The best order of 4 unequal line charges in a linear harmonic trap

4 classical particles move on the x axis: 1 of kind A (charge q = 2, trap energy x²), 2 of kind B (charge q = 4, trap energy 2x²) and 1 of kind C (charge q = 9, trap energy 4.5x²). A pair at distance r adds −qq′ ln r. Find the order in the ground state, and enclose its energy E₀.

Bounds, including the cost of other orders, are rounded outwards (lower ones down, upper ones up), and the closest rival's energy down and its slack up. Percentages come from the printed bounds.

Clusters first. Write each trap energy as kx²/2. The k total 19, so Lagrange's identity bounds the trap energy below by Σ_pairs kk′r²/38, and each pair can be minimized alone.
pair | number | energy | best r | minimum
AB | 2 | (4/19)r² − 8 ln r | 4.359 | −7.7778
AC | 1 | (9/19)r² − 18 ln r | 4.359 | −17.5000
BB | 1 | (8/19)r² − 16 ln r | 4.359 | −15.5555
BC | 2 | (18/19)r² − 36 ln r | 4.359 | −34.9999
So E₀ ≥ −118.62. The sum of a triple's three such pair energies has the minimum (certified as below) ABB −27.867 (×1), ACB −55.826 (×2), BCB −77.492 (×1). Each pair lies in 2 triples, and dividing the total by 2 gives E₀ ≥ −108.51.

In a fixed order each pair energy is convex in x′ − x, so it lies above its tangent at trial positions, a constant force qq′/r. The particles then decouple. With G the net force on one from the others, minimizing kx²/2 − Gx gives E ≥ E_trial − Σ (kx − G)²/(2k) for that whole order. Take ABCB at −4.4, −2.6, 0.5, 3.7. For each later particle, a row gives the distance, the pair energy and the force on that particle.
A₁ | 1.8, −4.7023, 4.444 | 4.9, −28.6062, 3.673 | 8.1, −16.7349, 0.988
B₂ | 3.1, −40.7305, 11.613 | 6.3, −29.4488, 2.54
C₃ | 3.2, −41.8734, 11.25
particle | G | kx | slack
A₁ | −9.105 | −8.8 | 0.023
B₂ | −9.709 | −10.4 | 0.060
C₃ | 4.036 | 4.5 | 0.012
B₄ | 14.778 | 14.8 | 6.1×10⁻⁵
The rows' pair energies sum to −50.0434 − 70.1793 − 41.8734, and the trap adds 61.3850. The minimum for ABCB is therefore in [−100.807, −100.711].

trial for ABCB | lower | upper | gap/(Σ_pairs qq′)
equal spacing 2.7 from −4.75, matched to the equilibrium | −105.0 | −98.2 | 5.6%
equilibrium rounded to 0.1 | −100.807 | −100.711 | 0.079%
equilibrium rounded to 0.01 | −100.738774 | −100.738746 | 2.3×10⁻⁵%
equilibrium rounded to 0.001 | −100.7387566 | −100.7387535 | 2.5×10⁻⁶%
Here Σ_pairs qq′ = 122. Measured from the final upper bound, the cluster bounds leave 15% and 6.4%.

The closest rival, BACB, taken at −3.8, −2, 0.5, 3.7, has the unbalanced forces 0.25, −0.159, −0.178, −0.013, so it can't go below its energy less its slack, −100.357 − 0.016 = −100.373. Certifying all 6 orders (up to reflection) at their equilibria, in interval arithmetic, took under 0.01 s.
rank | order | spacings | E, at least
1 | ABCB | 1.89, 3.03, 3.21 | −100.7387550
2 | BACB | 1.76, 2.51, 3.21 | −100.362
3 | ACBB | 2.88, 2.98, 2.22 | −100.314
4 | ABBC | 1.85, 2.07, 2.99 | −98.99
5 | BABC | 1.70, 1.59, 2.97 | −98.52
6 | BBAC | 2.18, 1.59, 2.48 | −98.52
The first equilibrium's energy is at most −100.7387549. So −100.7387550 ≤ E₀ ≤ −100.7387549, and the ground state is ABCB. Any inequivalent order costs at least 0.37 more, about 0.30% of Σ_pairs qq′.